A donor with three different masses

The masses along x, y and z are 1, 4 and 10. In effective atomic units H = ½p_x² + 0.125p_y² + 0.05p_z² − 1/r. Enclose E, the second level with even parity under x → −x, even parity under y → −y and even parity under z → −z, in the 3D continuum.

Bounds are rounded outwards (lower ones down, upper ones up). Gaps and percentages come from the printed numbers.

Lowering every inverse mass to 0.1 leaves a Coulomb level with n = 2, so E ≥ −1/(2·0.1·2²) ≥ −1.2500.

To prove E ≥ ε, show that H − ε has at most one negative eigenvalue. For a share t of the kinetic energy, write H − ε = [t(p² + λ²)/2 − 1/r] + W. The bracket is diagonal in the Sturmians, which are Coulomb functions with the common exponent λ and ⟨1/r⟩ = 1. Its entries are tλn − 1, with n = radial nodes + ℓ + 1, so only the first few are negative. W is a sum of squares ‖Xψ‖². Projecting each Xψ on a few Sturmians can only lower it, and leaves a finite matrix (Bazley–Fox).

Take t = 0.1, λ = 3.8 and ε = −0.7221, so that W = 0.45p_x² + 0.075p_y² + 0.0001. Drop the last term, which is positive. Let c₁ to c₈ be ψ's coefficients on (nℓ, abs(m)) = (1s, 0), (2s, 0), (3s, 0), (3d, 2), (3d, 0), (4s, 0), (4d, 2), (4d, 0). The bracket is nonnegative on all others, and on these it gives
  −0.62c₁² − 0.24c₂² + 0.14c₃² + 0.14c₄² + 0.14c₅² + 0.52c₆² + 0.52c₇² + 0.52c₈².
Projected on n ≤ 3, the term in p_x² adds
  0.5130(c₁ + (√2/3)c₂ − (√3/3)c₃ − √2 c₄ + (√6/3)c₅ − (1/3)c₆ − (√3/3)c₇ + (1/3)c₈)²
  + 0.5700(c₂ − (√2/2)c₆ − (√6/2)c₇ + (√2/2)c₈)².
The term in p_y² adds
  0.08550(c₁ + (√2/3)c₂ − (√3/3)c₃ + √2 c₄ + (√6/3)c₅ − (1/3)c₆ + (√3/3)c₇ + (1/3)c₈)²
  + 0.09500(c₂ − (√2/2)c₆ + (√6/2)c₇ + (√2/2)c₈)².
The sum has the diagonal −0.0215, 0.558, 0.340, 1.34, 0.539, 0.919, 1.72, 0.919. Eliminating c₈ down to c₁ gives the pivots 0.919, 1.45, 0.692, 0.494, 0.827, 0.181, 0.0051, −0.625. With only one negative pivot, E ≥ −0.7221.

Now every square is projected on n ≤ N + 1 and ℓ ≤ max ℓ + 1. The upper bound is Rayleigh–Ritz's on n ≤ N, with its own λ, and both are checked in interval arithmetic.
N | max ℓ | functions | λ | t | lower | upper | gap/binding | seconds, given λ
2 | 1 | 2 | 4 | 0.093 | −0.75 | −0.27 | 1.1 | 0.04
3 | 2 | 5 | 3.5 | 0.099 | −0.71 | −0.31 | 0.91 | 0.06
5 | 4 | 14 | 3.5 | 0.085 | −0.529 | −0.399 | 0.30 | 0.05
7 | 6 | 30 | 3 | 0.099 | −0.469 | −0.425 | 0.10 | 0.05
10 | 9 | 70 | 4 | 0.055 | −0.4457 | −0.4356 | 0.023 | 0.1
14 | 10 | 154 | 5 | 0.035 | −0.4407 | −0.43809 | 0.0060 | 0.1
20 | 12 | 336 | 6 | 0.024 | −0.43917 | −0.43853 | 0.0015 | 0.4
28 | 15 | 672 | 6 | 0.024 | −0.43880 | −0.43862 | 4.1e-4 | 2
λ and t are only roughly tuned in each row, so a row can do worse than an earlier bound. The binding energy obeys 0.43862 ≤ −E ≤ 0.43880, and relative gaps use its lower end. The earlier lower bounds fall short of the best upper one by 185% (heaviest mass) and 65% (the worked projection).

At N = 14 and ε = −0.4407, W = 0.4825p_x² + 0.1075p_y² + 0.0325p_z² + 0.0032. Without the term in p_x², the bound is −1.41; without p_y², the bound is −0.87; without p_z², the bound is −0.68.

Keeping only the lowest angular momenta, at N = 14 and the same λ, with t searched afresh:
max ℓ | its weight in ψ at N = 28 (uncertified) | lower | upper
0 | 0.8388 | −0.73 | −0.27
2 | 0.1263 | −0.517 | −0.385
4 | 0.0270 | −0.458 | −0.423
6 | 0.0061 | −0.4443 | −0.4343
8 | 0.0014 | −0.4413 | −0.4373

The best Ritz function's moments (uncertified) are ⟨1/r⟩ ≈ 0.877, ⟨x²⟩ ≈ 1.67, ⟨y²⟩ ≈ 0.833, ⟨z²⟩ ≈ 0.906, ⟨p_x²⟩ ≈ 0.307, ⟨p_y²⟩ ≈ 0.956 and ⟨p_z²⟩ ≈ 3.31.

Other levels, bounded the same way:
sector | level | lower | upper | level − E ≥ | ≤
even in x, even in y, odd in z | 1 | −0.56261 | −0.56256 | −0.12399 | −0.12376
even in x, odd in y, even in z | 1 | −0.41203 | −0.41198 | 0.02659 | 0.02682
even in x, odd in y, odd in z | 1 | −0.23835 | −0.23833 | 0.20027 | 0.20047
even in x, even in y, even in z | 1 | −1.50920 | −1.50889 | −1.07058 | −1.07009

Varying the mass along z:
mass along z | binding at least | at most
3 | 0.28851 | 0.28875
7 | 0.38430 | 0.38454
10 | 0.43862 | 0.43880
14 | 0.49842 | 0.49932